Weighted clusters for the SU(4) Heisenberg model on the Union Jack lattice, J = (1, 1)

SU(4) spins, each with four colours, sit on the infinite Union Jack lattice (the dual of the tiling 4.8²). Its 2D cell has two sites (A, B), and A(1,0) is A shifted by (1,0) cells. Each cell's six bonds form two symmetry classes:
class 1, J₁ = 1: A–A(1,0), A–A(0,1) (making a connected net)
class 2, J₂ = 1: A–B, A–B(1,0), A–B(0,−1), A–B(1,−1) (making a connected net)
H = Σ J Pᵢⱼ counts each bond once. Pᵢⱼ swaps two sites' colours. Bound the ground-state energy per site, e.

Bounds are rounded outwards (lower ones down, upper ones up), and a tiny safety margin can shift even round values. Gaps and percentages come from the printed numbers.

Let p₁, p₂ be the means of ⟨P⟩ over each class. Then e = p₁ + 2p₂. The contents of Young diagrams with at most four rows show 4p₂ ≥ −3 on a four-arm star (A, B, B(1,0), B(0,−1), B(1,−1)) and 4p₁ + 4p₂ ≥ −3 on an eight-arm star. Multiplying by 0.25 and 0.25 and summing gives e ≥ −1.5000.

Any state bounds e from above. These repeat a unit along the given cell vectors, perhaps with commuting or disjoint gates on top, so that interval arithmetic can evaluate them on the infinite lattice.
optimized unit | repeated by | e ≤
four unentangled spins | (1,1) (1,−1) | 10⁻⁶
one 8-site cluster | (2,−2) (1,1) | −0.8604
one 8-site cluster joined by four 2-site gates | (2,−2) (1,1) | −0.8604

For Anderson's cluster bound, spread one cell's total couplings, 2 for p₁ and 4 for p₂, over the matching terms in a cluster, to make an operator W. Averaged over its symmetry copies, ⟨W⟩ = 2e in the ground state, so e ≥ λ/2 for its lowest eigenvalue λ. The weights can be tuned, and other terms added with weights that cancel over equivalent places, since neither changes that average. These are five of 38 clusters tried with tuned weights, each the best trade-off of bound and simplicity in its size range, except IV, picked as a weaker contrast:
I, B with its four neighbours: B, A, A(−1,0), A(0,1), A(−1,1)
II, A with six of its eight neighbours: A, B, B(0,−1), A(0,1), A(0,−1), B(1,0), B(1,−1)
III, A with seven of its eight neighbours: A, A(−1,0), B, B(0,−1), A(0,1), A(0,−1), B(1,0), B(1,−1)
IV, a class-1 square with four of its 17 neighbours: A, A(1,0), A(1,1), A(0,1), B(0,1), B(0,−1), B(2,1), B(2,−1)
V, A with its eight neighbours: A, B, B(1,0), B(0,−1), B(1,−1), A(1,0), A(−1,0), A(0,1), A(0,−1)

The table has certified lower bounds on e, with the number of free weights in brackets. The gap is from a row's best bound to the best trial state's energy, relative to 1.6104, that state's depth below the infinite-temperature energy 0.75.
cluster | sites | bonds by class | equal weights | tuned weights | added pair terms | added three-site terms | gap | seconds
I | 5 | 4+4 | −2.0001 | none free | none free | none free | 71% | <0.1
II | 7 | 2+8 | −2.0283 | −1.5001 (1) | −1.5001 (2) | −1.5001 (4) | 40% | 0.4
III | 8 | 3+10 | −1.7118 | −1.3552 (5) | −1.3489 (9) | −1.3342 (25) | 29% | 1
IV | 8 | 4+4 | −2.5104 | none free | none free | none free | 102% | 0.1
V | 9 | 4+12 | −1.5378 | −1.2667 (1) | none free | not run | 25% | 0.4
On V, tuned weights close 40% of the gap from −1.5378 and added pair terms none. The 7 sites of II beat the 8 of IV by 1.0103.

Number the sites of V from 1 to 9. Each row's terms share its weight evenly.
for | terms | equal weight | mean in a ground state of that W | tuned weight
p₁ | 1–6, 1–7, 1–8, 1–9 | 2 | −0.440 | 2
p₂ | 1–2, 1–3, 1–4, 1–5 | 4/3 | −0.300 | 3.42
p₂ | 2–7, 2–8, 3–6, 3–8, 4–7, 4–9, 5–6, 5–9 | 8/3 | −0.673 | 0.58
Equal weights let p₂ be −0.673 on 2–7 but −0.300 on the equivalent 1–2. Tuning gives these two terms the weights 0.073 and 0.86, and both means become −0.541 in a mixture of the tuned W's lowest states. For the Young diagrams [4,2,2,1], [3,3,2,1], [4,3,1,1], [5,2,1,1], [3,2,2,2], W's lowest levels are −2.5333, −2.5331, −2.5030, −2.3850, −2.2239, and no other sector goes below the least of them. With these rounded weights, interval Cholesky factorization proves W ≥ −2.5333, so e ≥ −1.2667.

So −1.2667 ≤ e ≤ −0.8604, which is 0.8604 to 1.2667 below the unentangled state's 0.
uncertified mean | optimum of cluster V | best trial state | difference × coefficient in e
p₁ | −0.1841 | −0.0742 | 0.1099
p₂ | −0.5412 | −0.3931 | 0.2962
The last column adds up to 0.4061, which differs from cluster V's gap of 0.4063 owing to rounding.

Retuning cluster III, without added terms, at other values of J₂ gives these bounds, beside its uncertified means:
J₂ | e ≥ | p₁ | p₂
0.25 | −0.9063 | −0.95 | 0.09
0.5 | −0.9316 | −0.76 | −0.17
0.75 | −1.0862 | −0.30 | −0.52
1.25 | −1.6406 | −0.18 | −0.59
1.5 | −1.9371 | −0.14 | −0.60
2 | −2.5429 | −0.10 | −0.61
Used as a trial state at another J₂, the original ground state has energy e + (2p₂)(J₂ − 1), which can't be below that row's bound. Since e ≤ −0.8604, J₂ = 2 gives p₂ ≥ (−2.5429 + 0.8604)/2 ≥ −0.842 and J₂ = 0.25 gives p₂ ≤ (−0.9063 + 0.8604)/(−1.5) ≤ 0.031.